3-state Potts model on the stuffed kagome lattice, with J₁, J₁′, J₂, J₂′ and J₃′

The infinite stuffed kagome lattice consists of the integer points (x, y), of type A where x and y are both even and B elsewhere, with metric R² = x² + xy + y². Each site has one of 3 colours s, and H = Σ J δ(sᵢ, sⱼ), counting each pair once, with couplings labelled by symmetry class.

class | R² | example | pairs per site
1 | 1 | (0,0) to (1,0), A–B | 3/2
1′ | 1 | (1,0) to (0,1), B–B | 3/2
2 | 3 | (0,0) to (1,1), A–B | 3/2
2′ | 3 | (−1,0) to (0,1), B–B | 3/2
3′ | 4 | (0,0) to (2,0), A–A | 3/4

Bound the ground-state energy per site, E₀, for (J₁, J₁′, J₂, J₂′, J₃′) = (3, 3, 2, 1, 1), (−8, −6, 5, −3, 4), (4, −1, 4, 3, 1) and (5, −4, −3, 1, 3).

With spatial averages P = ⟨δ(sᵢ, sⱼ)⟩, the energy per site is E = (3/2)J₁P₁ + (3/2)J₁′P₁′ + (3/2)J₂P₂ + (3/2)J₂′P₂′ + (3/4)J₃′P₃′. An inequality that holds in every state of a small cluster can be averaged over all the cluster's symmetry images. That makes it a linear constraint on these moments in any configuration, periodic or not. Below, a, b, c, … are the values on a cluster's sites, in order, and brackets give the classes of their pairs. Each step adds a constraint that the last optimum violates, and minimizes E again. The steps were picked from a wider search, with the final certificate known.

For (3, 3, 2, 1, 1), E = (9/2)P₁ + (9/2)P₁′ + 3P₂ + (3/2)P₂′ + (3/4)P₃′. Term by term, E ≥ 0 at the moments (P₁, P₁′, P₂, P₂′, P₃′) = (0, 0, 0, 0, 0).
On the centred triangle a (2,−1), b (0,0), c (1,0), d (1,1) [bc in class 1; ac, cd in 1′; ab, bd in 2; ad in 2′], unit weights give ⟨Σ N²⟩ = 4 + 2P₁ + 4P₁′ + 4P₂ + 2P₂′ ≥ 4+1+1, or L₁ = −1 + P₁ + 2P₁′ + 2P₂ + P₂′ ≥ 0. Here N is the total weight of the sites of one colour, and 3 integers with a given sum have the least Σ N² when as equal as possible. It was −1 at the last optimum; now linear programming gives E ≥ 3/2 at (0, 0, 0, 1, 0).
On the rhombus a (0,0), b (1,0), c (0,1), d (1,1) [ab, ac in 1; bc, bd, cd in 1′; ad in 2], unit weights give ⟨Σ N²⟩ = 4 + 4P₁ + 6P₁′ + 2P₂ ≥ 4+1+1, or L₂ = −1 + 2P₁ + 3P₁′ + P₂ ≥ 0. It was −1; now E ≥ 15/8 at (0, 1/4, 1/4, 0, 0).
On a (1,−1), b (0,0), c (2,0), d (0,1) [ab, bd in 1; ac, cd in 2; ad in 2′; bc in 3′], unit weights give ⟨Σ N²⟩ = 4 + 4P₁ + 4P₂ + 2P₂′ + 2P₃′ ≥ 4+1+1, or L₃ = −1 + 2P₁ + 2P₂ + P₂′ + P₃′ ≥ 0. It was −1/2; now E ≥ 9/4 at (0, 1/6, 1/2, 0, 0).
On the rhombus a (0,0), b (1,0), c (−1,1), d (0,1) [ab, ac, ad in 1; bd, cd in 1′; bc in 2′], unit weights give ⟨Σ N²⟩ = 4 + 6P₁ + 4P₁′ + 2P₂′ ≥ 4+1+1, or L₄ = −1 + 3P₁ + 2P₁′ + P₂′ ≥ 0. It was −2/3; now E ≥ 7/3 at (2/9, 1/9, 2/9, 1/9, 0).
On a (0,0), b (1,0), c (2,0), d (0,2) [ab, bc in 1; bd in 2; ac, ad, cd in 3′], unit weights give ⟨Σ N²⟩ = 4 + 4P₁ + 2P₂ + 6P₃′ ≥ 4+1+1, or L₅ = −1 + 2P₁ + P₂ + 3P₃′ ≥ 0. It was −1/3; now E ≥ 19/8 at (1/6, 1/6, 1/6, 1/6, 1/6).
On a (0,0), b (1,0), c (2,0), d (0,1), e (1,1) [ab, ad, bc, ce in 1; bd, be, de in 1′; ae, cd in 2; ac in 3′], unit weights give ⟨Σ N²⟩ = 5 + 8P₁ + 6P₁′ + 4P₂ + 2P₃′ ≥ 4+4+1, or L₆ = −2 + 4P₁ + 3P₁′ + 2P₂ + P₃′ ≥ 0. It was −1/3; now E ≥ 5/2 at (1/3, 0, 1/3, 0, 0).
The certificate is E − 5/2 = (3/4)L₁ + (1/4)L₄ + (3/4)L₆ + (1/4)P₁′ + (1/2)P₂′, in which no term is negative. From above, a search of periodic cells suggests colour 1 at (0,0), (1,1), (3,1), (1,3); colour 2 at (2,0), (0,1), (2,1), (0,3); otherwise colour 3, with periods (2,2), (−2,4) (12-site √3×√3 cell). Per cell 6 of 18, 0 of 18, 6 of 18, 0 of 18 and 0 of 9 pairs are alike, which matches the optimum, so E₀ = 5/2.
Relative to the ordering energy (a uniformly random configuration’s energy minus this one’s), 19/4 − 5/2 = 9/4, the gap went 111%, 44%, 28%, 11%, 7.4%, 5.6%, 0, and dropping one constraint reopens it to 11% (L₁), 2.8% (L₄) or 5.6% (L₆). For general couplings the multipliers are (3J₂ − 3J₃′)/4 on L₁, (2J₁ − J₂ − 3J₃′)/4 on L₄, 3J₃′/4 on L₆, (6J₁′ + 3J₃′ − 4J₁ − 4J₂)/4 on P₁′ and (3J₂′ + 3J₃′ − J₁ − J₂)/2 on P₂′. Varying J₂′ alone, the proof holds for J₂′ ≥ 2/3.

For (−8, −6, 5, −3, 4), E = −12P₁ − 9P₁′ + (15/2)P₂ − (9/2)P₂′ + 3P₃′. With L₁ to L₆, E ≥ −51/2 at (1, 1, 0, 1, 0).
On (0,0), (1,0), (1,1) [ab in 1; bc in 1′; ac in 2], weights 1, −1, 1 give ⟨Σ N²⟩ = 3 − 2P₁ − 2P₁′ + 2P₂ ≥ 1, or L₇ = 1 − P₁ − P₁′ + P₂ ≥ 0. It was −1; now E ≥ −18 at (1, 1, 1, 1, 0).
On (0,0), (1,0), (2,0) [ab, bc in 1; ac in 3′], weights 1, −1, 1 give ⟨Σ N²⟩ = 3 − 4P₁ + 2P₃′ ≥ 1, or L₈ = 1 − 2P₁ + P₃′ ≥ 0. It was −1; now E ≥ −63/4 at (1/2, 1, 1/2, 1, 0).
On the sites of L₅, weights 1, −1, 1, 1 give ⟨Σ N²⟩ = 4 − 4P₁ − 2P₂ + 6P₃′ ≥ 1+1, or L₉ = 1 − 2P₁ − P₂ + 3P₃′ ≥ 0. It was −1/2; now E ≥ −31/2 at (2/3, 1, 2/3, 1, 1/3).
The certificate is E + 31/2 = 8L₇ + (3/2)L₈ + (1/2)L₉ + (1 − P₁′) + (9/2)(1 − P₂′). Take colour 1 at (0,0); otherwise colour 2, with periods (2,2), (−2,4) (12-site √3×√3 cell). Per cell 12 of 18, 18 of 18, 12 of 18, 18 of 18 and 3 of 9 pairs are alike, which matches the optimum, so E₀ = −31/2.
Relative to the ordering energy, −5 + 31/2 = 21/2, the gap went 95%, 24%, 2.4%, 0, and dropping one constraint reopens it to 67% (L₇), 4.8% (L₈) or 2.4% (L₉). In this structure (0,0) and its periodic copies can each change at no cost, and no two share a term, so the residual entropy is at least (1/12) ln 2 per site.

For (4, −1, 4, 3, 1), E = 6P₁ − (3/2)P₁′ + 6P₂ + (9/2)P₂′ + (3/4)P₃′. With L₁ to L₉, E ≥ −3/4 at (0, 1, 0, 0, 1).
On (1,0), (−1,1), (0,1) [ac, bc in 1′; ab in 2′], weights 1, 1, −1 give ⟨Σ N²⟩ = 3 − 4P₁′ + 2P₂′ ≥ 1, or L₁₀ = 1 − 2P₁′ + P₂′ ≥ 0. It was −1; now E ≥ 0 at (0, 1/2, 0, 0, 1).
On the centred triangle a (1,−1), b (−1,0), c (0,0), d (0,1) [ac, bc, cd in 1; ab, ad, bd in 2′], unit weights give ⟨Σ N²⟩ = 4 + 6P₁ + 6P₂′ ≥ 4+1+1, or L₁₁ = −1 + 3P₁ + 3P₂′ ≥ 0. It was −1; now E ≥ 1 at (0, 2/3, 0, 1/3, 2/3).
The certificate is E − 1 = (3/4)L₃ + (3/4)L₁₀ + L₁₁ + (3/2)P₁ + (9/2)P₂. Take colour 1 at (0,0), (0,2), (0,5), (1,5); colour 2 at (0,−2), (0,1), (1,1), (0,4); otherwise colour 3, with periods (2,0), (−4,8) (16-site cell). Per cell 0 of 24, 16 of 24, 0 of 24, 8 of 24 and 8 of 12 pairs are alike, which matches the optimum, so E₀ = 1.
Relative to the ordering energy, 21/4 − 1 = 17/4, the gap went 41%, 24%, 0, and dropping one constraint reopens it to 5.9% (L₃), 12% (L₁₀) or 24% (L₁₁). As P₃′ = 2/3 + L₃ − (1/3)L₁₁ − P₁ − 2P₂, any configuration within ε of E₀ has 2/3 − (2/3)ε ≤ P₃′ ≤ 2/3 + (4/3)ε.

For (5, −4, −3, 1, 3), E = (15/2)P₁ − 6P₁′ − (9/2)P₂ + (3/2)P₂′ + (9/4)P₃′. With L₁ to L₁₁, E ≥ −9 at (0, 1, 1, 1, 0).
On the sites of L₇, weights 1, 1, −1 give ⟨Σ N²⟩ = 3 + 2P₁ − 2P₁′ − 2P₂ ≥ 1, or L₁₂ = 1 + P₁ − P₁′ − P₂ ≥ 0. It was −1; now E ≥ −32/7 at (4/21, 4/7, 13/21, 1/7, 0).
On (2,0), (0,1), (1,2) [ab, ac in 2; bc in 2′], weights −1, 1, 1 give ⟨Σ N²⟩ = 3 − 4P₂ + 2P₂′ ≥ 1, or L₁₃ = 1 − 2P₂ + P₂′ ≥ 0. It was −2/21; now E ≥ −73/16 at (1/6, 7/12, 7/12, 1/6, 1/36).
On a (1,−1), b (0,0), c (1,0), d (2,0), e (0,1) [ab, bc, be, cd in 1; ac, ce in 1′; ad, de in 2; ae in 2′; bd in 3′], weights −1, 1, 1, 1, −1 give ⟨Σ N²⟩ = 5 − 4P₁′ − 4P₂ + 2P₂′ + 2P₃′ ≥ 1, or L₁₄ = 2 − 2P₁′ − 2P₂ + P₂′ + P₃′ ≥ 0. It was −5/36; now E ≥ −91/20 at (2/15, 3/5, 8/15, 1/5, 1/15).
On a cluster of 9 sites, optimized weights (not listed), checked on all 3⁹ states, give L₁₅ = 7 + 21P₁ − 18P₁′ − 6P₂ + 15P₂′ + 10P₃′ ≥ 0. It was −8/15; now E ≥ −307/68 at (2/51, 11/17, 20/51, 5/17, 3/17).
The certificate is E + 307/68 = (9/17)L₅ + (3/34)L₁₀ + (19/136)L₁₁ + (315/68)L₁₂ + (9/136)L₁₅. Take colour 1 at (2,−1), (0,0), (3,0), (−1,2), (2,2), (−1,3), (0,3); colour 2 at (1,0), (0,1), (1,1), (2,1), (1,2), (0,4), (0,6); otherwise colour 3, with periods (4,−4), (2,4) (24-site cell). Per cell 0 of 36, 24 of 36, 12 of 36, 12 of 36 and 4 of 18 pairs are alike, and the moments are (0, 2/3, 1/3, 1/3, 2/9), so −307/68 ≤ E₀ ≤ −9/2. The gap, (9/136)·(2/9) = 1/68, comes from L₁₅ = 2/9. The search did not close it.
Relative to the ordering energy, 1/4 + 9/2 = 19/4, the gap went 95%, 1.5%, 1.3%, 1.1%, 0.31%, and dropping one constraint widens it to 7.0% (L₅), 0.40% (L₁₀), 1.1% (L₁₁), 47% (L₁₂) or 1.1% (L₁₅). The simpler choice of colour 1 at (0,0), (1,1), (0,4), (1,5); colour 2 at (2,0), (0,1), (1,2), (0,3), (1,3), (1,4); otherwise colour 3, with periods (2,2), (4,−4) (16-site cell) has moments (0, 1/2, 1/2, 1/3, 1/6), so the certificate's nonzero terms are L₁₀ = 1/3 and L₁₅ = 5/3, and it lies (3/34)·(1/3) + (9/136)·(5/3) = 19/136 above the lower bound.

The searches whose results were kept took 0.7 s.